Quantum bond vibrations in a C₁₆H₁₂⁻ skeleton with two six-membered rings and one eight-membered ring

In a Su–Schrieffer–Heeger model without Coulomb terms, 17 π electrons in all, each of spin ½, move on 16 carbon atoms, bonded along 1–2–3–4–5–6–7–8–9–10–1, 3–8, 6–16–15–14–13–12–11–7. The one-electron matrix h has −t on each of the 18 bonds, and each t is the coordinate of its own untruncated oscillator, with the potential (t − 1)²/κ and the quantum ω. In units of an unstrained bond's hopping, κ = 0.4 and ω = 0.1. Enclose the ground energy E, counted from the free oscillators' zero-point energy.

Bounds are rounded outwards (lower ones down, upper ones up), and both terms of a bond's energy are rounded so as to lower it. The tables' gaps come from the printed numbers.

At t = 1, det(x + h) = (x − 1)(x + 1)(x¹⁴ − 17x¹² + 112x¹⁰ − 365x⁸ + 615x⁶ − 497x⁴ + 143x² − 1). The occupied Hückel levels are −2.424, −1.960, −1.640, −1.507, −1.317, −1.000, −0.764, −0.085, 0.085, the last singly, which before rounding give −21.307. A Lewis structure that doubles 1–10, 2–3, 4–5, 6–16, 7–11, 8–9, 12–13, at t = 1.4, gives E ≤ −7·2.4 = −16.8.

At any geometry the electrons' energy is at least −tr|X| + μ, with X = h − μ, and tr|X| ≤ tr(A + XA⁻¹X)/2 for every matrix A > 0. That is quadratic in the t's, so H lies above a set of softened harmonic oscillators. For μ = 0 and a diagonal A, each atom adds −A/2. A bond gains −ct², with c the mean of 1/A on its two atoms, and its ground energy is −c/(1 − κc) + (ω/2)(√(1 − κc) − 1).
A = 1.9, as in McClelland's bound, gives E ≥ −16·0.95 − 18(0.6667 + 0.0056) = −27.3014. Better, take A = 1.8 on the twelve atoms with two bonds and 2.2 on the four atoms with three bonds:
nine bonds of type 2–2: c = 5/9, 1 − κc = 7/9, energy −0.7143 − 0.006
six bonds of type 2–3: c = 50/99, 1 − κc = 79/99, energy −0.633 − 0.0054
three bonds of type 3–3: c = 5/11, 1 − κc = 9/11, energy −0.5556 − 0.0048
So E ≥ −(12·1.8 + 4·2.2)/2 − 9·0.7203 − 6·0.6384 − 3·0.5604 = −27.1943.

From above, relaxing the bonds to t = 1 + κp, with p the bond order, moves the levels to −2.96, −2.43, −2.05, −1.87, −1.64, −1.24, −0.98, −0.18, 0.18, at an elastic cost of 2.597. From the unrounded levels, that determinant gives E ≤ −23.896, and mixing in states with one phonon and one electron–hole pair gives E ≤ −23.936 (30 ms). The tables give upper minus lower bound relative to the upper bound's gain over Hückel, here 2.629. The choice A = |X|, with μ at the Fermi level, makes the inequality exact at one geometry, but here μ lies on the half-filled level, so |X| is singular. The first two rows are worked above, and the last bound is a separate certificate with a full matrix A.
A | E ≥ | gap
a number | −27.3014 | 128%
by number of bonds | −27.1943 | 124%
optimized (20 ms) | −24.209 | 10%

The optimized A leaves frequencies of 0.44 to 0.90 times ω. Against the determinant it loses 0.313, 32% of that in the potential's minimum and 68% in zero-point energy, while the phonon admixture gains 0.040. Uncertified:
bonds | relaxed t | mean t in the lower bound
1–2, 9–10, 11–12 | 1.29 | 1.28
1–10 | 1.24 | 1.24
2–3, 8–9 | 1.22 | 1.23
3–4, 3–8 | 1.21 | 1.21
4–5 | 1.29 | 1.29
5–6 | 1.23 | 1.22
6–7 | 1.22 | 1.21
6–16 | 1.17 | 1.18
7–8 | 1.20 | 1.20
7–11 | 1.18 | 1.20
12–13, 14–15 | 1.20 | 1.21
13–14 | 1.29 | 1.27
15–16 | 1.30 | 1.29

one change | range of relaxed t | E ≥, optimized A | E ≤ | gap
ω = 0.03 | as above | −24.045 | −23.908 | 5.3%
ω = 0.3 | as above | −24.587 | −24.005 | 22%
ω = 0.5 | as above | −24.917 | −24.062 | 31%
ω = 1 | as above | −25.658 | −24.173 | 52%
κ = 0.1 | 1.04 to 1.07 | −22.073 | −21.964 | 17%
κ = 0.2 | 1.09 to 1.15 | −22.792 | −22.622 | 13%
κ = 0.3 | 1.13 to 1.22 | −23.503 | −23.279 | 11%
κ = 1.2 | 1.49 to 1.94 | −29.844 | −29.202 | 8.1%
κ = 1.5 | 1.61 to 2.19 | −31.979 | −31.183 | 8.1%